Bounds on ⟨p₁·p₂⟩ and ⟨1/r₁₂⟩ in the lowest S state of charges −2, −1, +6 with masses 4, 3, ∞

Particles 1, 2 and 3 have charges −2, −1, +6 and masses 4, 3, ∞, and move in continuous space. With ħ = 1,
H = p₁²/8 + p₂²/6 − 12/r₁ − 6/r₂ + 2/r₁₂,
where r₁ and r₂ are measured from particle 3.
The S sector has L = 0 and even parity. Enclose ⟨p₁·p₂⟩ and ⟨1/r₁₂⟩ in the lowest S state of the exact problem.

Bounds and intervals are rounded outwards (lower ends down, upper ends up), but coefficients to the nearest. Percentages come from the printed bounds.

Let E(h) be the sector's lowest level for H + hO. The exact state of H is a trial function for it, so E(h) ≤ E(0) + h⟨O⟩, and for h > 0
(E(h) − E(0))/h ≤ ⟨O⟩ ≤ (E(0) − E(−h))/h.
Both sides need lower bounds on E(±h), but only an upper bound on E(0), which Rayleigh–Ritz gives. The lower bounds are Temple's E ≥ ⟨H⟩ − σ²/(ρ − ⟨H⟩), with σ² the variance of Lehmann's optimal function. The number ρ bounds the second level of H ± hO from below. It comes from a comparison atom with a fixed centre, by Bazley's projection, which replaces 1/r₁₂ by the inverse of the matrix of r₁₂ on a few hydrogenic states. If each energy is enclosed to within δ, then for small h the interval's width is about |E″|h + 2δ/h, and the two errors balance at h = √(2δ/|E″|). There is no bound where no trial function gets below ρ at one of ±h.

O = p₁·p₂ in the S state. The functions are
ψ = P(Ω) exp(−48r₁ − 20r₂) + P(Ω − 1) exp(−81r₁ − 81r₂),
where each P(n) is any polynomial of degree n in r₁, r₂, r₁₂ (absent for n < 0).
h | ⟨O⟩ at Ω = 3 (30 terms, 0.1 s) | ⟨O⟩ at Ω = 4 (55 terms, 0.7 s) | ⟨O⟩ at Ω = 6 (140 terms, 5 s)
0.02 | no bound | no bound | no bound
0.006 | [−4, 26] | [5.7, 12.4] | [6.9, 10.4]
0.002 | [−23, 43] | [4.3, 13.5] | [8.0, 9.3]
0.0006 | [−91, 111] | [−4, 22] | [8.26, 9.05]
0.0002 | [−288, 307] | [−29, 47] | [7.9, 9.4]
0.00006 | [−978, 993] | [−116, 134] | [6.4, 10.9]
At h = −0.0006, |p₁·p₂| ≤ (p₁² + p₂²)/2 gives H + hO ≥ 0.1247p₁² + 0.16637p₂² − 12/r₁ − 6/r₂ + 2/r₁₂ (coefficients rounded). Without the repulsion its second level is 1s2s at −302.22, and projecting on 7 states gives −295.74, which rounds down to ρ = −295.8. The last column's entry at h = 0.0006 comes from E(−0.0006) ≥ −314.2457413, E(0) ≤ −314.2403114 and E(0.0006) ≥ −314.2353539, and the others likewise from bounds that aren't shown. The Ritz functions themselves give ⟨O⟩ = 8.69, 8.65 and 8.65, uncertified. Second differences of Ritz values give |E″| ≈ 560, so the balance predicts h ≈ 0.0052 at Ω = 4 (δ = 0.0075) and h ≈ 6.8e-4 at Ω = 6 (δ = 1.3e-4), and is quoted only where it fits the table.

O = 1/r₁₂ in the S state.
h | ⟨O⟩ at Ω = 3 (30 terms, 0.1 s) | ⟨O⟩ at Ω = 4 (55 terms, 0.5 s) | ⟨O⟩ at Ω = 6 (140 terms, 6 s)
0.2 | [11.3, 12.4] | [11.68, 12.18] | [11.72, 12.15]
0.06 | [10.8, 13.0] | [11.74, 12.12] | [11.87, 12.01]
0.02 | [8.9, 14.9] | [11.53, 12.33] | [11.911, 11.967]
0.006 | [2, 22] | [10.6, 13.2] | [11.910, 11.968]
0.002 | [−18, 42] | [8.1, 15.7] | [11.87, 12.01]
0.0006 | [−87, 111] | [−1, 25] | [11.71, 12.17]
At h = −0.02, H + hO = 0.125p₁² + (1/6)p₂² − 12/r₁ − 6/r₂ + 1.98/r₁₂. Without the repulsion its second level is 1s2s at −301.50, and projecting on 7 states gives −295.09, which rounds down to ρ = −295.1. The last column's entry at h = 0.02 comes from E(−0.02) ≥ −314.47964, E(0) ≤ −314.24031 and E(0.02) ≥ −314.00209, and the others likewise from bounds that aren't shown. The Ritz functions themselves give ⟨O⟩ = 11.947, 11.939 and 11.939, uncertified. Second differences of Ritz values give |E″| ≈ 2.1, so the balance predicts h ≈ 0.085 at Ω = 4 (δ = 0.0075) and h ≈ 0.011 at Ω = 6 (δ = 1.3e-4), and is quoted only where it fits the table.

What follows, from the best two ends in each table.
8.26 ≤ ⟨p₁·p₂⟩ ≤ 9.05, a width of 9.1% of its midpoint. The two momenta are provably positively correlated.
11.911 ≤ ⟨1/r₁₂⟩ ≤ 11.967, a width of 0.47% of its midpoint. By Jensen's inequality ⟨r₁₂⟩ ≥ 0.0835.